Bounds on the pair-binding energy of a hexagonal bipyramid in the attractive Hubbard model

The eight sites have one orbital each, and the 18 bonds are 1–2–…–7, 1–6, 1–7, 1–8, 2–7, 2–8, 3–7, 3–8, 4–7, 4–8, 5–7, 5–8 and 6–8. The Hamiltonian is H = −t Σ hᵢⱼ + U Σ nᵢ↑nᵢ↓, where hᵢⱼ = Σσ (c†ᵢσ cⱼσ + h.c.) hops along a bond. Here t = −1 and U = −1, so energies are in units of |t|.

E(N) is the lowest energy of this finite lattice model with N electrons and any spin. We bound Δ = E(8) + E(6) − 2E(7).

Bounds are rounded outwards (lower ones down, upper ones up). Differences and percentages come from the printed numbers.

The one-electron levels are −2.6056, −2, −1 (twice), 0, 1 (twice) and 4.6056, so seven free electrons leave an open shell, with three in the two orbitals at −1.

energy | N = 6 | N = 7 | N = 8 | second difference
free electrons | −11.2112 | −12.2112 | −13.2112 | 0.0000
least interaction energy | −3 | −3 | −4 | −1
best determinant found (upper bounds) | −12.446 | −13.746 | −15.302 | −0.256
Lanczos vector (upper bounds) | −12.636 | −13.838 | −15.401 | −0.361

The Lanczos vectors have spins 0, 1/2 and 0. To prove Δ < 0, a lower bound on E(7) must exceed the mean of its neighbours' upper bounds, −14.0185. For each N we minimize ⟨H⟩ over moments for which ⟨A†B⟩ is a positive semidefinite matrix and ⟨A†(Σnᵢ − N)⟩ = 0, averaging over the 24 permutations of the sites that preserve H, and verify the dual solution in interval arithmetic. For N = 7 every multiplet has a member with total Sᶻ = ½, so that is fixed too. At odd N, operators that lead to an impossible sector are set to annihilate the state. Rung 0 draws A and B from 1, cᵢσ, nᵢ, nᵢ↑nᵢ↓, cᵢ↑cᵢ↓ and the spins Sᵢ, and each later rung adds a family, all together with adjoints, spin-rotated images and i ↔ j.

rung | added | most moments | seconds | E(6) ≥ | E(7) ≥ | E(8) ≥ | Δ ≥ | Δ ≤
0 | – | 59 | 0.2 | −14.212 | −15.212 | −17.212 | −3.748 | 2.387
1 | nᵢ↓cᵢ↑ on the 8 sites | 81 | 0.2 | −12.928 | −14.035 | −15.507 | −0.759 | 0.033
2 | c†ⱼ↓cᵢ↑cᵢ↓ on the 18 bonds | 206 | 0.4 | −12.906 | −14.006 | −15.497 | −0.727 | −0.025
3 | nᵢcⱼ↑ on the 18 bonds | 377 | 1.1 | −12.782 | −13.927 | −15.438 | −0.544 | −0.183
4 | c†ᵢσ cⱼσ′ and cᵢσ cⱼσ′ on the 18 bonds | 500 | 1.2 | −12.747 | −13.907 | −15.426 | −0.497 | −0.223
5 | c†ₖ↓cᵢ↑cᵢ↓ on the 10 pairs i, k two bonds apart | 613 | 1.7 | −12.717 | −13.875 | −15.411 | −0.452 | −0.287
6 | nᵢcₖ↑ on the 10 pairs i, k two bonds apart | 661 | 2.4 | −12.675 | −13.853 | −15.407 | −0.406 | −0.331
7 | Sᶻᵢcⱼ↑ + S⁻ᵢcⱼ↓ on the 18 bonds | 957 | 7.6 | −12.668 | −13.851 | −15.405 | −0.397 | −0.335

Rung 2 is the first to prove Δ < 0, so no chemical potential makes N = 7 the ground state. Moving one electron between two separate copies that hold 7 each lowers their total energy by 0.335 to 0.397. Rung 5 shows that the determinants' −0.256 is too high. The last brackets on the three energies are 0.032, 0.013 and 0.004 wide, which makes that on Δ 0.062 wide, or 17% of the trial states' |Δ|.

Rung 7 gives these bounds when it is told less about the sector. With only the mean number fixed, it admits an equal mixture of 6 and 8 electrons, so no list of operators could prove Δ < 0.

rung 7 with | E(6) ≥ | E(7) ≥ | E(8) ≥ | Δ ≥ | Δ ≤
no condition on Sᶻ | −12.668 | −14.032 | −15.405 | −0.397 | 0.027
only ⟨Σnᵢ⟩ = N | −12.669 | −14.050 | −15.405 | −0.398 | 0.063

These are some of the last rung's uncertified moments, with the symmetry-averaged trial states' in brackets.

moment | N = 6 | N = 7 | N = 8
⟨n₁⟩ | 0.788 (0.788) | 0.956 (0.956) | 1.125 (1.125)
⟨n₇⟩ | 0.635 (0.635) | 0.631 (0.631) | 0.626 (0.626)
Σ⟨nᵢ↑nᵢ↓⟩ | 1.565 (1.544) | 1.754 (1.727) | 2.302 (2.295)

Around other electron numbers, rung 7 gives:

N | E(N) ≥ | E(N) ≤ | Δ ≥ | trial Δ | Δ ≤
3 | −7.537 | −7.536 | – | – | –
4 | −9.812 | −9.811 | 1.027 | 1.043 | 1.045
5 | −11.058 | −11.043 | −0.394 | −0.361 | −0.331
6 | −12.668 | −12.636 | 0.363 | 0.391 | 0.455
7 | −13.851 | −13.838 | −0.397 | −0.361 | −0.335
8 | −15.405 | −15.401 | 1.237 | 1.254 | 1.262
9 | −15.714 | −15.710 | −0.513 | −0.506 | −0.498
10 | −16.528 | −16.525 | 1.259 | 1.274 | 1.280
11 | −16.077 | −16.066 | – | – | –